Building a superpotential for the attractive Hellmann potential, one function at a time

In the continuum in three dimensions, H = −½∇² + V(r) in atomic units, with V(r) = −(1 + e^(−5r))/r. Bound the lowest level E with ℓ = 0 and with ℓ = 1 by factorizing H. Errors are relative to the binding energy.

Bounds are rounded outwards (lower ones down, upper ones up). Errors come from the printed numbers, unless stated otherwise.

For ℓ = 0 and any φ(r), let A = d/dr − 1/r + φ. On reduced radial functions H = ½A†A + L, where L = V + ½(φ′ + 2φ/r − φ²), so E ≥ inf L (Barta), as A†A ≥ 0. If the solution of Au = 0 has a finite norm and energy, it gives the upper bound ⟨L⟩. Maximizing inf L is a convex problem. Of 27 candidate terms, each step adds the one that does best and can be rounded and proved in interval arithmetic, with near ties going to the shorter formula. A few of the others, picked by rank, are compared with it, using unrounded and uncertified optima. The tables give each step's bounds, L at a few radii, and the time to round and prove the lower bound. Errors are measured from the middle of the node count's interval.

1. Alone, 1/(2 + r) leaves an error of 28%. Using e^(−0.5r) instead would make it 1.3 times as large, and using 1/√r instead would make it 2.7 times as large. With φ = 4/(2 + r), L = −1/r + 4/(r(2 + r)) − 10/(2 + r)² − e^(−5r)/r ≥ −0.785, tightest at r ≈ 1.0. Here u = r (2 + r)⁻⁴.
2. Adding e^(−5r) removes 36% of the error. That gain would be 91% as large with 1/√r, 69% with r/(0.04 + r²) and under 1% with a constant. With φ = 3.4/(2 + r) + 0.3e^(−5r), L = −1/r + 3.4/(r(2 + r)) − 7.48/(2 + r)² − 0.7e^(−5r)/r − 0.75e^(−5r) − 1.02e^(−5r)/(2 + r) − 0.045e^(−10r) ≥ −0.723, tightest at r ≈ 0.79. Here u = r (2 + r)^(−3.4) exp(0.06e^(−5r)).
3. Adding e^(−0.5r) removes 94% of the error. That gain would be 94% as large with r/(25 + r²), 81% with a constant and under 1% with 1/√r. With φ = 8.6/(2 + r) + 0.46e^(−5r) − 2.67e^(−0.5r), L = −1/r + 8.6/(r(2 + r)) − 2.67e^(−0.5r)/r + 0.6675e^(−0.5r) − 41.28/(2 + r)² + 22.962e^(−0.5r)/(2 + r) − 3.56445e^(−r) − 0.54e^(−5r)/r − 1.15e^(−5r) − 3.956e^(−5r)/(2 + r) + 1.2282e^(−5.5r) − 0.1058e^(−10r) ≥ −0.6214, tightest at r ≈ 0.24 and 1.6.
4. Adding r e^(−5r) removes 80% of the error. That gain would be 83% as large with r e^(−0.04r²). With φ = 8.65/(2 + r) + 0.396e^(−5r) − 2.7173e^(−0.5r) + 0.336r e^(−5r), φ′ = −8.65/(2 + r)² − 1.98e^(−5r) + 1.35865e^(−0.5r) + 0.336(1 − 5r)e^(−5r) and L ≥ −0.6158, tightest at r ≈ 0.76 and 2.3.

A validated node count gives −0.6144129 < E < −0.6144128.
step | lower | error | upper | error | L(0.1) | L(0.52) | L(1.1) | L(2) | L(4) | time
1 | −0.785 | 28% | −0.590 | 4.0% | 0.715 | −0.588 | −0.780 | −0.625 | −0.361 | 10 ms
2 | −0.723 | 18% | −0.553 | 10% | −0.517 | −0.692 | −0.697 | −0.543 | −0.316 | 30 ms
3 | −0.6214 | 1.1% | −0.614320 | 0.015% | −0.4410 | −0.6077 | −0.6199 | −0.6212 | −0.5857 | 40 ms
4 | −0.6158 | 0.23% | −0.614356 | 0.0093% | −0.6117 | −0.6152 | −0.6150 | −0.6153 | −0.5864 | 90 ms

Refitting without one term multiplies the final unrounded error by 110 (1/(2 + r)), 100 (e^(−5r)), 67 (e^(−0.5r)) and 5.1 (r e^(−5r)). At step 4 the dual optimum (uncertified), the lowest-energy distribution that these terms can't rule out, puts probabilities 0.0623, 0.6115 and 0.3262 at r ≈ 0.184, 0.773 and 2.30. Its ⟨r⟩ ≈ 1.23 and ⟨V⟩ ≈ −1.42 compare with the true 1.24 and −1.43.

For ℓ = 1, L = V + ½(φ′ + 4φ/r − φ²).

1. Alone, 1/(5 + r) leaves an error of 26%. Using 1/√r instead would make it 1.2 times as large, and using e^(−0.2r) instead would make it 1.5 times as large. With φ = 5/(5 + r), L = −1/r + 10/(r(5 + r)) − 15/(5 + r)² − e^(−5r)/r ≥ −0.158, tightest at r ≈ 3.8. Here u = r² (5 + r)⁻⁵.
2. Adding r/(1 + r²) removes 61% of the error. That gain would be 99% as large with r e^(−r). With φ = 7/(5 + r) − 1.2r/(1 + r²), L = −1/r + 14/(r(5 + r)) − 3/(1 + r²) − 28/(5 + r)² + 8.4r/((5 + r)(1 + r²)) + 0.48r²/(1 + r²)² − e^(−5r)/r ≥ −0.138, tightest at r ≈ 4.3. Here u = r² (5 + r)⁻⁷ (1 + r²)^(0.6).
3. Adding r/(400 + r²) removes 79% of the error. That gain would be 99% as large with r e^(−0.0025r²). With φ = 5/(5 + r) − 0.64r/(1 + r²) + 11r/(400 + r²), L = −1/r + 10/(r(5 + r)) − 1.6/(1 + r²) − 15/(5 + r)² + 27.5/(400 + r²) + 3.2r/((5 + r)(1 + r²)) + 0.4352r²/(1 + r²)² − 55r/((5 + r)(400 + r²)) + 7.04r²/((1 + r²)(400 + r²)) − 71.5r²/(400 + r²)² − e^(−5r)/r ≥ −0.1279, tightest at r ≈ 1.1 and 4.9.

A validated node count gives −0.1251997 < E < −0.1251996.
step | lower | error | upper | error | L(1) | L(2.8) | L(4.7) | L(7.2) | L(10) | time
1 | −0.158 | 26% | −0.114 | 8.9% | 0.243 | −0.146 | −0.153 | −0.126 | −0.100 | 9 ms
2 | −0.138 | 10% | −0.1202 | 4.0% | −0.131 | −0.126 | −0.137 | −0.122 | −0.101 | 20 ms
3 | −0.1279 | 2.2% | −0.125161 | 0.031% | −0.1272 | −0.1222 | −0.1278 | −0.1261 | −0.1234 | 50 ms

At step 2 the dual optimum (uncertified), the lowest-energy distribution that these terms can't rule out, puts probabilities 0.042 and 0.958 at r ≈ 1.04 and 4.42. Its ⟨r⟩ ≈ 4.28 and ⟨V⟩ ≈ −0.257 compare with the true 4.99 and −0.251.

These factorizations alone put the excitation energy between 0.4864 and 0.4907.